Density-matrix bounds for singlet ozone (O₃) as the orbital space grows

The model geometry, chosen for the singlet, is C2v, with these bond lengths in Å: O1–O2, O2–O3 1.23. Angle: O1–O2–O3 119°. H(M) is the Coulomb Hamiltonian of 10 electrons in the 5 highest filled orbitals of restricted Hartree–Fock/cc-pVTZ and the first M − 5 of their MP2 natural virtual orbitals, with 7 inner orbitals (5 a₁, 2 b₂) kept full. This finite model is defined by its integrals in double precision, and its lower bounds say nothing about the continuum.

Orbitals (C2v labels; main atomic weights; outer means beyond the valence shells):
1 (b₂): σ(O–O); O1/O3 2p 52%, O1/O3 2s 25%
2 (b₁): π(O–O); O2 2p 60%, O1/O3 2p 39%
3 (b₂): nonbonding; O1/O3 2p 100%
4 (a₁): in-plane π*(O–O); O1/O3 2p 79%, O2 2p 15%
5 (a₂): nonbonding π; O1/O3 2p 99%
6 (b₁): π*(O–O); O1/O3 2p 59%, O2 2p 39%
7 (b₂): σ*(O–O); O2 2p 39%, O1/O3 2p 37%, non-valence 14%
8 (a₁): σ*(O–O); O1/O3 2p 39%, O2 2s 16%, non-valence 25%
9 (a₁), 10 (b₂), 11 (a₂): outer O1/O3 p

E(M) is its lowest singlet eigenvalue, in millihartree (mEh) from the Hartree–Fock determinant Φ, at −224.3529 hartree. How tight are the lower bounds at M = 6, 7, 8, 9, 10 and 11, and does a bound for one space hold in the next?

Energy bounds are rounded outwards (lower ones down, upper ones up), and the tabulated MP2, CCSD and CCSD(T) energies towards E. The gaps and percentages that follow come from the printed numbers, and are rounded up where marked ≤.

⟨H⟩ is linear in the one- and two-electron density matrices (the moments), so its minimum under conditions that every state obeys is a lower bound, here certified in interval arithmetic. The minimizing moments are called the optimum. With annihilators a, occupations n = a†a and their total N, ⟨B†B⟩ ≥ 0 for any linear combination B of monomials aa (D), a†a† (Q) or a†a (G). For aaa (T1) or a†aa (T2), the three-electron terms cancel in ⟨B†B + BB†⟩ ≥ 0. The moments are spin-invariant, and obey the sum rules ⟨X(N − 10)⟩ = ⟨XS_z⟩ = 0 for X = 1 or a†a.

The MP2 occupations of orbitals 6 to 11 are 0.13, 0.031, 0.027, 0.015, 0.0094, 0.0075. Full CI gives the trial states Ψ, which are numerically exact.
M | determinants | totally symmetric singlet functions | distinct moments | E ≤
6 | C(6,5)² = 36 | 8 | 117 | −73.8543
7 | C(7,5)² = 441 | 59 | 203 | −110.305
8 | C(8,5)² = 3,136 | 318 | 319 | −142.359
9 | C(9,5)² = 15,876 | 1,374 | 492 | −167.188
10 | C(10,5)² = 63,504 | 4,960 | 737 | −183.512
11 | C(11,5)² = 213,444 | 15,416 | 1,033 | −203.841

Lower bounds, each with its gap over the correlation energy −E(M) and its seconds:
M | DQ | DQG | DQG+T1 | DQG+T1+T2
6 | −73.8544 (≤ 0.00014%, 0.03) | −73.8544 (≤ 0.00014%, 0.07) | −73.8544 (≤ 0.00014%, 0.1) | −73.8544 (≤ 0.00014%, 0.2)
7 | −265.9 (141%, 0.03) | −114.02 (3.4%, 0.06) | −113.62 (3.0%, 0.2) | −110.531 (0.20%, 0.9)
8 | −867 (509%, 0.09) | −156.44 (9.9%, 0.2) | −151.27 (6.3%, 0.3) | −143.185 (0.58%, 2.1)
9 | −1328 (694%, 0.2) | −188.0 (12%, 0.3) | −178.00 (6.5%, 0.6) | −168.268 (0.65%, 5.6)
10 | −1791 (876%, 0.3) | −207.1 (13%, 0.4) | −195.68 (6.6%, 1.4) | −184.748 (0.67%, 10)
11 | −2247 (1002%, 1.0) | −232.1 (14%, 1.3) | −219.45 (7.7%, 3.2) | −205.233 (0.68%, 27)
At M = 6 there are only two holes, for which Q is exact.

At M = 7 (moments are uncertified), the DQG optimum violates T1, for example on orbitals 1 [σ(O–O)], 2 [π(O–O)], 3 [nonbonding], 4 [in-plane π*(O–O)], 6 [π*(O–O)] and 7 [σ*(O–O)]. Take B₁ = a₃↓a₃↑a₁↑, B₂ = a₄↓a₄↑a₁↑, B₃ = a₇↑a₆↑a₂↓ and B₄ = a₇↓a₇↑a₁↑, with {B₁†, B₃} = {B₂†, B₃} = 0 (braces are anticommutators).
rounded mean of | Ψ | DQG
{B₁†, B₁} = n₁↑n₃↑n₃↓ + (1−n₁↑)(1−n₃↑)(1−n₃↓) = 1 − n₁↑ − n₃↑ − n₃↓ + n₁↑n₃↑ + n₁↑n₃↓ + n₃↑n₃↓ | 0.99232 | 0.99097
{B₂†, B₂} = n₁↑n₄↑n₄↓ + (1−n₁↑)(1−n₄↑)(1−n₄↓) | 0.98032 | 0.98015
{B₃†, B₃} = n₂↓n₆↑n₇↑ + (1−n₂↓)(1−n₆↑)(1−n₇↑) | 0.00845 | 0.00816
{B₄†, B₄} = n₁↑n₇↑n₇↓ + (1−n₁↑)(1−n₇↑)(1−n₇↓) | 0.00186 | 0.00246
{B₁†, B₂} = [n₁↑ + (1−n₁↑)]a†₃↑a†₃↓a₄↓a₄↑ = a†₃↑a†₃↓a₄↓a₄↑ | 0.00053 | 0.00107
{B₁†, B₄} = [n₁↑ + (1−n₁↑)]a†₃↑a†₃↓a₇↓a₇↑ = a†₃↑a†₃↓a₇↓a₇↑ | −0.00895 | −0.01622
{B₂†, B₄} = [n₁↑ + (1−n₁↑)]a†₄↑a†₄↓a₇↓a₇↑ = a†₄↑a†₄↓a₇↓a₇↑ | −0.03457 | −0.04624
{B₃†, B₄} = −[n₇↑ + (1−n₇↑)]a†₂↓a†₆↑a₇↓a₁↑ = −a†₂↓a†₆↑a₇↓a₁↑ | −0.00105 | −0.00163
For B = B₁ + 2B₂ + 8B₃ + 39B₄, the last column gives ⟨B†B + BB†⟩ = 0.99097 + 4×0.98015 + 64×0.00816 + 1521×0.00246 + 4×0.00107 − 78×0.01622 − 156×0.04624 − 624×0.00163 = −0.31597, against 1.53936 in Ψ. Alone, this 4×4 block gains next to nothing.

At M = 7, the DQG optimum violates T2, for example on orbitals 1 [σ(O–O)], 4 [in-plane π*(O–O)] and 7 [σ*(O–O)]. Take B₁ = a†₁↓a₇↑a₄↑ and B₂ = a†₄↓a₇↑a₁↑.
rounded mean of | Ψ | DQG
{B₁†, B₁} = (1−n₁↓)n₄↑n₇↑ + n₁↓(1−n₄↑)(1−n₇↑) = n₁↓ − n₁↓n₄↑ − n₁↓n₇↑ + n₄↑n₇↑ | 0.0025 | 0.0029
{B₂†, B₂} = n₁↑(1−n₄↓)n₇↑ + (1−n₁↑)n₄↓(1−n₇↑) | 0.0017 | 0.0020
{B₁†, B₂} = −[n₇↑ + (1−n₇↑)]a†₄↑a†₄↓a₁↓a₁↑ = −a†₄↑a†₄↓a₁↓a₁↑ | −0.0019 | −0.0032
In the last column the cross term's size exceeds the Cauchy–Schwarz limit √(0.0029×0.0020) = 0.0024. For B = B₁ + B₂, ⟨B†B + BB†⟩ = 0.0029 + 0.0020 − 2×0.0032 = −0.0015, against 0.0004 in Ψ. Alone, this 2×2 block gives E ≥ −113.91, closing 3.0% of the gap.

At M = 8, the DQG optimum violates T1, for example on orbitals 1 [σ(O–O)], 3 [nonbonding], 4 [in-plane π*(O–O)] and 7, 8 [σ*(O–O)]. Take B₁ = a₇↑a₃↑a₁↑ and B₂ = a₈↑a₄↑a₃↑.
rounded mean of | Ψ | DQG
{B₁†, B₁} = n₁↑n₃↑n₇↑ + (1−n₁↑)(1−n₃↑)(1−n₇↑) = 1 − n₁↑ − n₃↑ − n₇↑ + n₁↑n₃↑ + n₁↑n₇↑ + n₃↑n₇↑ | 0.0068 | 0.0032
{B₂†, B₂} = n₃↑n₄↑n₈↑ + (1−n₃↑)(1−n₄↑)(1−n₈↑) | 0.0032 | 0.0023
{B₁†, B₂} = −[n₃↑ + (1−n₃↑)]a†₁↑a†₇↑a₈↑a₄↑ = −a†₁↑a†₇↑a₈↑a₄↑ | 0.0042 | 0.0049
In the last column the cross term's size exceeds the Cauchy–Schwarz limit √(0.0032×0.0023) = 0.0027. For B = B₁ − B₂, ⟨B†B + BB†⟩ = 0.0032 + 0.0023 − 2×0.0049 = −0.0043, against 0.0016 in Ψ. Alone, this 2×2 block gives E ≥ −156.05, closing 2.8% of the gap.

At M = 8, the DQG optimum violates T2, for example on orbitals 1 [σ(O–O)], 3 [nonbonding], 4 [in-plane π*(O–O)] and 7, 8 [σ*(O–O)]. Take B₁ = a†₄↑a₃↑a₁↑ and B₂ = a†₇↑a₈↑a₃↑.
rounded mean of | Ψ | DQG
{B₁†, B₁} = n₁↑n₃↑(1−n₄↑) + (1−n₁↑)(1−n₃↑)n₄↑ = n₄↑ + n₁↑n₃↑ − n₁↑n₄↑ − n₃↑n₄↑ | 0.0085 | 0.0100
{B₂†, B₂} = n₃↑(1−n₇↑)n₈↑ + (1−n₃↑)n₇↑(1−n₈↑) | 0.0057 | 0.0008
{B₁†, B₂} = −[n₃↑ + (1−n₃↑)]a†₁↑a†₇↑a₈↑a₄↑ = −a†₁↑a†₇↑a₈↑a₄↑ | 0.0042 | 0.0049
In the last column the cross term's size exceeds the Cauchy–Schwarz limit √(0.0100×0.0008) = 0.0028. For B = B₁ − 2B₂, ⟨B†B + BB†⟩ = 0.0100 + 4×0.0008 − 4×0.0049 = −0.0064, against 0.0145 in Ψ. Alone, this 2×2 block gives E ≥ −156.32, closing 0.9% of the gap.

The best bounds enclose the fall in E at each step. The last two columns name the first trial state that lies below the smaller space's lower bound.
step | at least | at most | undercuts DQG | undercuts DQ
6 → 7 | −73.8544 − (−110.305) = 36.4506 | −73.8543 − (−110.531) = 36.6767 | M = 7 | M = 7
7 → 8 | −110.531 − (−142.359) = 31.828 | −110.305 − (−143.185) = 32.88 | M = 8 | none here
8 → 9 | −143.185 − (−167.188) = 24.003 | −142.359 − (−168.268) = 25.909 | M = 9 | none here
9 → 10 | −168.268 − (−183.512) = 15.244 | −167.188 − (−184.748) = 17.56 | M = 11 | none here
10 → 11 | −184.748 − (−203.841) = 19.093 | −183.512 − (−205.233) = 21.721 | none here | none here
So a bound does not carry over: the best one for M = 6, 7, 8, 9 or 10 is provably false in the next space.

Floating-point approximations, and the side of E(M) on which the bounds put them:
M | MP2 | CCSD | CCSD(T)
6 | −46.2 above | −73.8543 undecided | −73.8543 undecided
7 | −84.7 above | −104.4 above | −109.05 above
8 | −125.3 above | −134.7 above | −140.86 above
9 | −155.3 above | −159.6 above | −165.30 above
10 | −173.9 above | −175.8 above | −181.3 above
11 | −192.8 above | −195.2 above | −201.5 above
With all 78 virtual orbitals, MP2 gives −357.8.